Magnetization steps of spins 3/2 on a 13-site fragment of the honeycomb lattice

All 13 sites have spin s = 3/2. H = Σ J Sᵢ·Sⱼ over 15 bonds:
J = 1 on 1–2, 1–4, 2–5, 3–4, 3–6, 4–7, 5–8, 6–9, 7–8, 7–10, 8–11, 9–10, 10–12, 11–13, 12–13
Bound the lowest energy E(S) of each total spin. With M the total Sᶻ, which M are provably the ground state's in H − hM?

Bounds on E(S) are rounded outwards (lower ones down, upper ones up), and the largest ε is rounded up. Gaps, steps and percentages come from the printed numbers.

The polarized state has E(39/2) = 15×2.25 = 33.75. A magnon Σ uᵢS⁻ᵢ lowers this by ε if εuᵢ = Σⱼ J sⱼ(uᵢ − uⱼ). Here Σⱼ J sⱼ is 3 on {1,2,3,5,6,9,11,12,13} and 4.5 on {4,7,8,10}, which leads to ε(ε − 3)(ε³ − 15ε² + (135/2)ε − 351/4)(ε⁴ − (27/2)ε³ + (117/2)ε² − (351/4)ε + 567/16)² = 0. The largest ε is the top root of ε³ − 15ε² + (135/2)ε − 351/4, just under 7.7552. With each spin split into 2s spins 1/2, magnons are bosons whose hard cores and SᶻSᶻ repulsion (J > 0) only raise the energy, so E(39/2 − k) ≥ 33.75 − 7.7552k, and ε is the saturation field.

For S = 13/2, split H − 2M into solvable pieces, whose minima add up to a lower bound. S(A) sums the spins on the sites A, and a ⊗ b → c gives the sizes of two spins and of their sum. M′ is a piece's own M:
  S₁·S₂ − M′ is least at 3/2 ⊗ 3/2 → 0: −15/4 − 1×0 = −15/4; likewise S₂·S₅, S₃·S₆, S₆·S₉, S₁₁·S₁₃ and S₁₂·S₁₃
  (1/6) S₁·S₄ − (1/3)M′ is least at 3/2 ⊗ 3/2 → 1: (1/6)×(−11/4) − (1/3)×1 = −19/24; likewise S₃·S₄, S₅·S₈, S₈·S₁₁, S₉·S₁₀ and S₁₀·S₁₂
  (1/3) S₄·S₇ − (2/3)M′ is least at 3/2 ⊗ 3/2 → 1: (1/3)×(−11/4) − (2/3)×1 = −19/12; likewise S₇·S₈ and S₇·S₁₀
  (4/15) S₄·S(1,3) − (2/3)M′ is least at 3/2 ⊗ 3 → 3/2: (4/15)×(−6) − (2/3)×(3/2) = −13/5; likewise S₈·S(5,11) and S₁₀·S(9,12)
  (17/30) S₄·S(1,3,7) is least at 3/2 ⊗ 9/2 → 3: (17/30)×(−33/4) = −187/40; likewise S₈·S(5,7,11) and S₁₀·S(7,9,12)
  (1/10) S₇·S(4,8,10) is least at 3/2 ⊗ 9/2 → 3: (1/10)×(−33/4) = −33/40
Bonds in several pieces get their full J: 17/30 + 4/15 + 1/6 = 1 on 1–4; 17/30 + 1/3 + 1/10 = 1 on 4–7 (and bonds equivalent by symmetry). The pieces' fields total 1 + 2/3 + 1/3 = 2 on 1, 3, 5, 9, 11, 12; 2×1 = 2 on 2, 6, 13; 2×2/3 + 2×1/3 = 2 on 4, 8, 10; 3×2/3 = 2 on 7. The sum is −6×15/4 − 6×19/24 − 3×19/12 − 3×13/5 − 3×187/40 − 33/40 = −1093/20, so at M = S, E(S) ≥ −1093/20 + 2S.

A moment bound minimizes ⟨H⟩ requiring only ⟨O†O⟩ ≥ 0 for spin polynomials O of a given degree (at degree 3, scalars and vectors on connected sites), and that S² acts as S(S+1) in the moments used. From degree 2 it also uses two facts about a sector's lowest state: ⟨[H, Sᵢ·Sⱼ×Sₖ]⟩ = 0, and ⟨[O, [H, O]]⟩ ≥ 0 for O = Σ c Sᵢ·Sⱼ. At S = 13/2 the sizes are 17 (<0.1 s), 566 (0.9 s) and 1243 (2 s) moments. Certified bounds on E(S), with the pieces retuned for each S:
S | multiplets | magnons ≥ | pieces ≥ | degree 1 ≥ | degree 2 ≥ | degree 3 ≥ | trial ≤
37/2 | 12 | 25.994 | 25.650 | 5.607 | 25.831 | 25.994 | 25.995
35/2 | 78 | 18.239 | 17.892 | −0.941 | 18.587 | 18.887 | 18.922
33/2 | 364 | 10.484 | 10.392 | −7.098 | 11.889 | 12.287 | 12.360
31/2 | 1352 | 2.729 | 3.573 | −12.873 | 5.659 | 6.122 | 6.234
29/2 | 4212 | −5.026 | −2.679 | −18.276 | −0.141 | 0.359 | 0.507
27/2 | 11,362 | −12.782 | −8.679 | −23.310 | −5.536 | −5.019 | −4.843
25/2 | 27,092 | −20.537 | −14.679 | −27.983 | −10.540 | −10.022 | −9.823
23/2 | 57,915 | −28.292 | −20.450 | −32.296 | −15.161 | −14.655 | −14.440
21/2 | 112,112 | −36.047 | −25.558 | −36.255 | −19.407 | −18.922 | −18.697
19/2 | 197,912 | −43.802 | −30.050 | −39.861 | −23.282 | −22.827 | −22.595
17/2 | 320,112 | −51.558 | −34.050 | −43.117 | −26.789 | −26.369 | −26.136
15/2 | 475,696 | −59.313 | −38.050 | −46.025 | −29.931 | −29.550 | −29.320
13/2 | 649,936 | −67.068 | −41.650 | −48.587 | −32.708 | −32.369 | −32.147
11/2 | 815,112 | −74.823 | −42.750 | −50.804 | −35.120 | −34.825 | −34.616
9/2 | 933,712 | −82.578 | −42.750 | −52.678 | −37.165 | −36.914 | −36.725
7/2 | 966,602 | −90.334 | −42.750 | −54.210 | −38.840 | −38.632 | −38.471
5/2 | 884,520 | −98.089 | −42.750 | −55.401 | −40.140 | −39.968 | −39.846
3/2 | 679,172 | −105.844 | −42.750 | −56.251 | −41.018 | −40.877 | −40.840
1/2 | 369,512 | −113.599 | −42.750 | −53.837 | −39.591 | −39.354 | −39.091

Relative to the spectrum's width, about 33.75 + 40.84 = 74.59, the worst gaps to the trial energies are 99.9% for magnons (at S = 1/2), 13% for pieces (at S = 13/2), 27% for degree 1 (at S = 37/2), 0.97% for degree 2 (at S = 23/2) and 0.35% for degree 3 (at S = 1/2).

M = S is lowest wherever its trial energy − hS is below the lower bound − hS′ of every other spin S′. That proves these steps below saturation:
  M = 3/2 between h = 0 and −39.968 + 40.84 = 0.872
  M = 5/2 between h = −39.846 + 40.877 = 1.031 and −38.632 + 39.846 = 1.214
  M = 7/2 between h = −38.471 + 39.968 = 1.497 and −36.914 + 38.471 = 1.557
  M = 27/2 between h = −4.843 + 10.022 = 5.179 and 0.359 + 4.843 = 5.202
  M = 29/2 between h = 0.507 + 5.019 = 5.526 and 6.122 − 0.507 = 5.615
  M = 31/2 between h = 6.234 − 0.359 = 5.875 and 12.287 − 6.234 = 6.053
  M = 33/2 between h = 12.36 − 6.122 = 6.238 and 18.887 − 12.36 = 6.527
  M = 35/2 between h = 18.922 − 12.287 = 6.635 and 25.994 − 18.922 = 7.072
  M = 37/2 between h = 25.995 − 18.887 = 7.108 and 33.75 − 25.995 = 7.755
The widest of these, at 1/13 of the full M, spans 11% of the saturation field. With the upper and lower bounds swapped, the same test shows that S = 1/2 is never lowest at any h ≥ 0. The table leaves M = 9/2, 11/2, 13/2, 15/2, 17/2, 19/2, 21/2, 23/2 and 25/2 undecided. The graph is bipartite, so Lieb–Mattis gives S = 3/2 at h = 0 without any numerics.